Building Bazley's bound for ¹A₁, ³B₂ and ¹B₂ in BeH₂⁴⁺ (isosceles triangle with apex angle 150°, R = 1.25 bohr)

Two electrons move in the continuum around fixed nuclei: H(1) and H(2) are each a distance R from Be, at an angle of 150°, where R = 1.25. In atomic units Ĥ = h₁ + h₂ + 1/r₁₂, with h = −∇²/2 − 1/r_H(1) − 4/r_Be − 1/r_H(2). Energies omit the nuclear repulsion, 2·4/1.25 + 1/2.415 ≈ 6.814. The point group is C2v, with H(1) at (0, 1.21, −0.22), Be at (0, 0, 0.11) and H(2) at (0, −1.21, −0.22). In each of the sectors ¹A₁ (totally symmetric), ³B₂ (transforming like y) and ¹B₂, the levels are E₀ ≤ E₁ ≤ …, with each multiplet counted once. Which configurations carry the lower bound on E₀?

Bounds are rounded outwards (lower ones down, upper ones up). Gaps and percentages come from the printed numbers.

The states of h below −1.48 are counted by the eigenvalues above 1 of its Birman–Schwinger kernel. Expanding that in 1518 Sturmians, with a bound on the rest, shows that eigenvalue number 15 is at most 0.919, so there are only 14: 7×a₁ + 3×b₂ + 3×b₁ + a₂. Gaussian orbitals |i⟩ approximate those, and 4×b₂ + 7×a₁ + 3×b₁ + a₂ more, marked °, allow for correlation. Bounds on their residuals prove h ≥ Σ eᵢ|i⟩⟨i| − 1.48(1 − P), where P projects on all 29. These are the main ones used below, with their radius about the centre of charge, their mean inverse distance from each kind of centre (which shows where they sit) and their e:

orbital | √⟨r²⟩ | ⟨1/r_H(1)⟩ | ⟨1/r_Be⟩ | e
1a₁ | 0.445 | 0.80 | 4.00 | −9.604
1b₂ | 1.21 | 1.03 | 1.06 | −3.882
2a₁ | 1.32 | 0.91 | 1.12 | −3.613
3a₁ | 1.3 | 0.65 | 1.10 | −3.237
2b₂ | 2.0 | 0.64 | 0.65 | −1.987
3b₂ | 2.5 | 0.53 | 0.59 | −1.815
6a₁ | 2.6 | 0.46 | 0.57 | −1.724
7a₁ | 2.9 | 0.40 | 0.55 | −1.614
4b₂° | 2.2 | 0.83 | 0.75 | −0.972
10a₁° | 2.3 | 0.70 | 0.80 | −0.585
5b₂° | 1.8 | 0.96 | 0.92 | −0.523
6b₂° | 1.4 | 1.10 | 1.01 | −0.407
7b₂° | 0.95 | 1.01 | 2.52 | 3.179
14a₁° | 0.79 | 0.88 | 5.94 | 5.513

Without repulsion a configuration has its bare energy, the sum of its e. A state with an electron outside P is only known to lie above −9.604 − 1.48 = −11.084, a ceiling on every bound from these orbitals. Bazley's projection restores part of the repulsion: by Cauchy–Schwarz, 1/r₁₂ is at least the operator that is (Q r₁₂ Q)⁻¹ on a set Q of configurations and 0 elsewhere, so that replacement lowers every level. A bound is set either by an eigenvalue of the matrix inside Q or by something left outside. Q starts from the lowest configuration. Each later step adds the lowest one outside if that holds the bound down, and otherwise the one that gains most at that step. The first few give a certificate: with their bare energies D on a diagonal and a rounded matrix M ≥ Q r₁₂ Q, completing squares in D + M⁻¹ − x leaves as many negative ones as there are eigenvalues below x. That is done with the exact M⁻¹ and shown rounded, without terms under 0.0005, and rounding M and x can leave it a little below the table's row for the same configurations. The conclusions use each table's last row, and not these short certificates.

¹A₁ has 14·15/2 (a₁⊗a₁) + 7·8/2 (b₂⊗b₂) + 6·7/2 (b₁⊗b₁) + 2·3/2 (a₂⊗a₂) = 157 configurations. From above, 128 correlated Gaussians give −16.8625, which leaves 2.3455 to recover from bare (1a₁)².

added to Q | its bare energy | bound set by | E₀ ≥ | recovered
(1a₁)² | −9.604 − 9.604 = −19.208 | Q's matrix | −17.382 | 77.9%
1a₁ 2a₁ | −9.604 − 3.613 = −13.217 | Q's matrix | −17.334 | 79.9%
1a₁ 14a₁° | −9.604 + 5.513 = −4.091 | Q's matrix | −17.288 | 81.9%
1a₁ 10a₁° | −9.604 − 0.585 = −10.189 | Q's matrix | −17.269 | 82.7%
1a₁ 3a₁ | −9.604 − 3.237 = −12.841 | Q's matrix | −17.245 | 83.7%
1a₁ 7a₁ | −9.604 − 1.614 = −11.218 | Q's matrix | −17.221 | 84.7%
1a₁ 6a₁ | −9.604 − 1.724 = −11.328 | Q's matrix | −17.201 | 85.6%
all 157 |  | Q's matrix | −17.020 | 93.3%

For the first three, with x = −17.291:

rows of M | rows of M⁻¹, to four decimals | diagonal of D + M⁻¹ − x
0.548  −0.146  −0.089 | 1.9347  0.2389  0.2847 | 0.0177
−0.146  1.299  −0.098 | 0.2389  0.8077  0.1462 | 4.8817
−0.089  −0.098  0.687 | 0.2847  0.1462  1.5133 | 14.7133

The quadratic form is about 14.713(v₃ + 0.019v₁ + 0.010v₂)² + 4.880(v₂ + 0.048v₁)² + 0.0008v₁². Outside Q nothing is below 1a₁ 3a₁ at −12.841, so E₀ ≥ −17.291, against the table's −17.288.

³B₂ has 14·7 (a₁⊗b₂) + 6·2 (b₁⊗a₂) = 110 configurations. From above, 128 correlated Gaussians give −12.5762, which leaves 0.9098 to recover from bare 1a₁ 1b₂.

added to Q | its bare energy | bound set by | E₀ ≥ | recovered
1a₁ 1b₂ | −9.604 − 3.882 = −13.486 | Q's matrix | −12.679 | 88.7%
1a₁ 3b₂ | −9.604 − 1.815 = −11.419 | Q's matrix | −12.659 | 90.9%
1a₁ 4b₂° | −9.604 − 0.972 = −10.576 | Q's matrix | −12.648 | 92.1%
1a₁ 2b₂ | −9.604 − 1.987 = −11.591 | Q's matrix | −12.641 | 92.9%
1b₂ 2a₁ | −3.882 − 3.613 = −7.495 | Q's matrix | −12.634 | 93.6%
1a₁ 5b₂° | −9.604 − 0.523 = −10.127 | Q's matrix | −12.629 | 94.2%
1a₁ 7b₂° | −9.604 + 3.179 = −6.425 | Q's matrix | −12.624 | 94.7%
all 110 |  | Q's matrix | −12.586 | 98.9%

For the first three, with x = −12.65:

rows of M | rows of M⁻¹, to four decimals | diagonal of D + M⁻¹ − x
1.239  −0.303  −0.137 | 0.8501  0.1324  0.0956 | 0.0141
−0.303  2.340  −0.547 | 0.1324  0.4775  0.1414 | 1.7085
−0.137  −0.547  1.976 | 0.0956  0.1414  0.5518 | 2.6258

The quadratic form is about 2.626(v₃ + 0.036v₁ + 0.054v₂)² + 1.701(v₂ + 0.075v₁)² + 0.0011v₁². Outside Q nothing is below 1a₁ 2b₂ at −11.591, so E₀ ≥ −12.65, against the table's −12.648.

¹B₂ has 14·7 (a₁⊗b₂) + 6·2 (b₁⊗a₂) = 110 configurations. From above, 256 correlated Gaussians give −12.4773, which leaves 1.0087 to recover from bare 1a₁ 1b₂.

added to Q | its bare energy | bound set by | E₀ ≥ | recovered
1a₁ 1b₂ | −9.604 − 3.882 = −13.486 | Q's matrix | −12.624 | 85.5%
1a₁ 3b₂ | −9.604 − 1.815 = −11.419 | Q's matrix | −12.596 | 88.2%
1a₁ 4b₂° | −9.604 − 0.972 = −10.576 | Q's matrix | −12.578 | 90.0%
1a₁ 7b₂° | −9.604 + 3.179 = −6.425 | Q's matrix | −12.560 | 91.8%
1a₁ 5b₂° | −9.604 − 0.523 = −10.127 | Q's matrix | −12.544 | 93.4%
1a₁ 2b₂ | −9.604 − 1.987 = −11.591 | Q's matrix | −12.532 | 94.6%
1a₁ 6b₂° | −9.604 − 0.407 = −10.011 | Q's matrix | −12.529 | 94.9%
all 110 |  | Q's matrix | −12.500 | 97.7%

For the first three, with x = −12.58:

rows of M | rows of M⁻¹, to four decimals | diagonal of D + M⁻¹ − x
1.160  −0.338  −0.169 | 0.9290  0.1660  0.1275 | 0.0230
−0.338  2.323  −0.561 | 0.1660  0.4921  0.1551 | 1.6531
−0.169  −0.561  1.961 | 0.1275  0.1551  0.5653 | 2.5693

The quadratic form is about 2.569(v₃ + 0.050v₁ + 0.060v₂)² + 1.644(v₂ + 0.096v₁)² + 0.0014v₁². Outside Q nothing is below 1a₁ 2b₂ at −11.591, so E₀ ≥ −12.58, against the table's −12.578.

Taking out of the full Q every configuration with an orbital of one symmetry lowers the bounds by:

orbitals | ¹A₁ | ³B₂ | ¹B₂
a₁ | 2.188 (to bare (1a₁)²) | 0.900 (to bare 1a₁ 1b₂) | 0.986 (to bare 1a₁ 1b₂)
b₂ | 0.036 | 0.900 (to bare 1a₁ 1b₂) | 0.986 (to bare 1a₁ 1b₂)
b₁ | 0.032 | 0.004 | 0.007
a₂ | 0.001 | 0.004 | 0.007

The full bounds took 8.7 s. In the vector that attains each (uncertified), the slack comes from the projected repulsion and from replacing h by e. Those two parts reach from the unrounded bound up to that vector's own true energy, and so need not add up to the gap to the Gaussians' upper bound. That gap is also given relative to the ionization energy (the ion's ground energy, from a separate trial function, less this level's upper bound: −9.602 + 16.862 = 7.260 for ¹A₁, −9.602 + 12.576 = 2.974 for ³B₂, −9.602 + 12.477 = 2.875 for ¹B₂).

sector | leading weights | true − projected repulsion | ⟨h₁ + h₂⟩ − bare | gap
¹A₁ | (1a₁)² 0.988, 1a₁ 2a₁ 0.0057, 1a₁ 3a₁ 0.0018 | 2.2551 − 2.0921 = 0.1630 | 0.0091 | 0.1575 (2.2%)
³B₂ | 1a₁ 1b₂ 0.983, 1a₁ 3b₂ 0.0096, 1a₁ 2b₂ 0.0032 | 0.8670 − 0.8604 = 0.0066 | 0.0036 | 0.0098 (0.33%)
¹B₂ | 1a₁ 1b₂ 0.970, 1a₁ 3b₂ 0.017, 1a₁ 2b₂ 0.0063 | 0.9360 − 0.9141 = 0.0219 | 0.0043 | 0.0227 (0.79%)